Glauber dynamics of the hard-core gas on the kagome lattice

Every site of the kagome lattice (each site has 4 neighbours) has a particle (●) or none (○). A configuration's weight has a factor 0 per bond with both ends occupied and 1/2 per particle. At rate 1 each site is redrawn given the rest. Bound the generator's least nonzero decay rate Δ, for all large periodic systems whose sides are multiples of 6 cells.

All bounds and ranges are rounded outwards (lower limits down, upper ones up). The percentage width comes from the printed bounds.

Dobrushin's bound. A one-site difference between two coupled copies heals at rate 1. It spreads to a neighbour no faster than its influence, the total variation by which it changes that neighbour's law. So Δ ≥ 1 − Σ influence. Throughout, outside neighbours are treated as independent, even if shared or adjacent, which only adds cases. A site's law, as one neighbour (the partner) changes, with one row for each value of its odds:
other neighbours | odds ●:○ without the partner | P(●) if the partner is ●, ○ | influence
●●● | 0:1 | 0, 0 | 0
○○○ | 1:2 | 0, 1/3 | 1/3
Here 1 − (4·1/3) is −1/3, so it fails.

Pairs. Minus the generator is a sum H of projectors hₓ = 1 − (conditional average over site x), which commute unless adjacent, so H² ≥ H + Σ{h,h′} over bonds. Also {h,h′} ≥ −c(h + h′), with c the two sites' maximal correlation given the rest. The largest distinct values:
their odds without each other | joint weights | c²
1:2, 1:2 | [[0,1], [1,2]] | 1²/(1·3·1·3) = 1/9
So the largest c equals the largest influence, and this gains nothing on Dobrushin.

Clusters. A semidefinite program shares the products in H² among the bonds and the connected sets of k sites, so that each set's Σb{h,h′} + Σah is ≥ 0 for every boundary. Then Δ ≥ 1 − Σa, summed over the sets that contain a site.
k | shapes | boundary cases | Δ ≥ (each a constant) | Δ ≥ (each a depends on the neighbours) | unknowns in the latter | seconds
2 | 1 | 2 | fails (≈ −0.33) | fails (≈ −0.33) | 1 | 0.01
3 | 2 | 10 | 0.333 | 0.333 | 7 | 0.03
4 | 2 | 22 | 0.358 | 0.358 | 14 | 0.06
5 | 4 | 69 | 0.412 | 0.412 | 35 | 0.2
Without the positive products of non-neighbours, k = 5 gives 0.333.

Upper bound. Δ ≤ ⟨H²⟩/⟨H⟩ for any test function. Take Σεₓuₓ, with u = 1, 0 on ●, ○ and ε having phases in multiples of π/3 whose differences have mean cosine −1/2 (averaging over the pattern's symmetric images gives every such bond that mean). With dₓ = hₓuₓ, the ratio is 1 + 2Σ_bonds Re(ε*ε′)⟨dd′⟩/Σ_sites |ε|²⟨d²⟩. Each average lies between its extremes over all boundary conditions of a surrounding patch:
patch | ⟨d²⟩ | ⟨dd′⟩ | Δ ≤
7 sites (0.01 s) | 0.074 to 0.191 | 0.0138 to 0.0556 | 0.856
10 sites (0.02 s) | 0.074 to 0.167 | 0.0138 to 0.0494 | 0.835
14 sites (0.03 s) | 0.074 to 0.122 | 0.0138 to 0.0356 | 0.774
20 sites (0.6 s) | 0.09 to 0.117 | 0.0152 to 0.0254 | 0.741
Per cell, the last is 1 + (−6·0.0152)/(3·0.117). So 0.412 ≤ Δ ≤ 0.741, a width of 44% of the upper bound.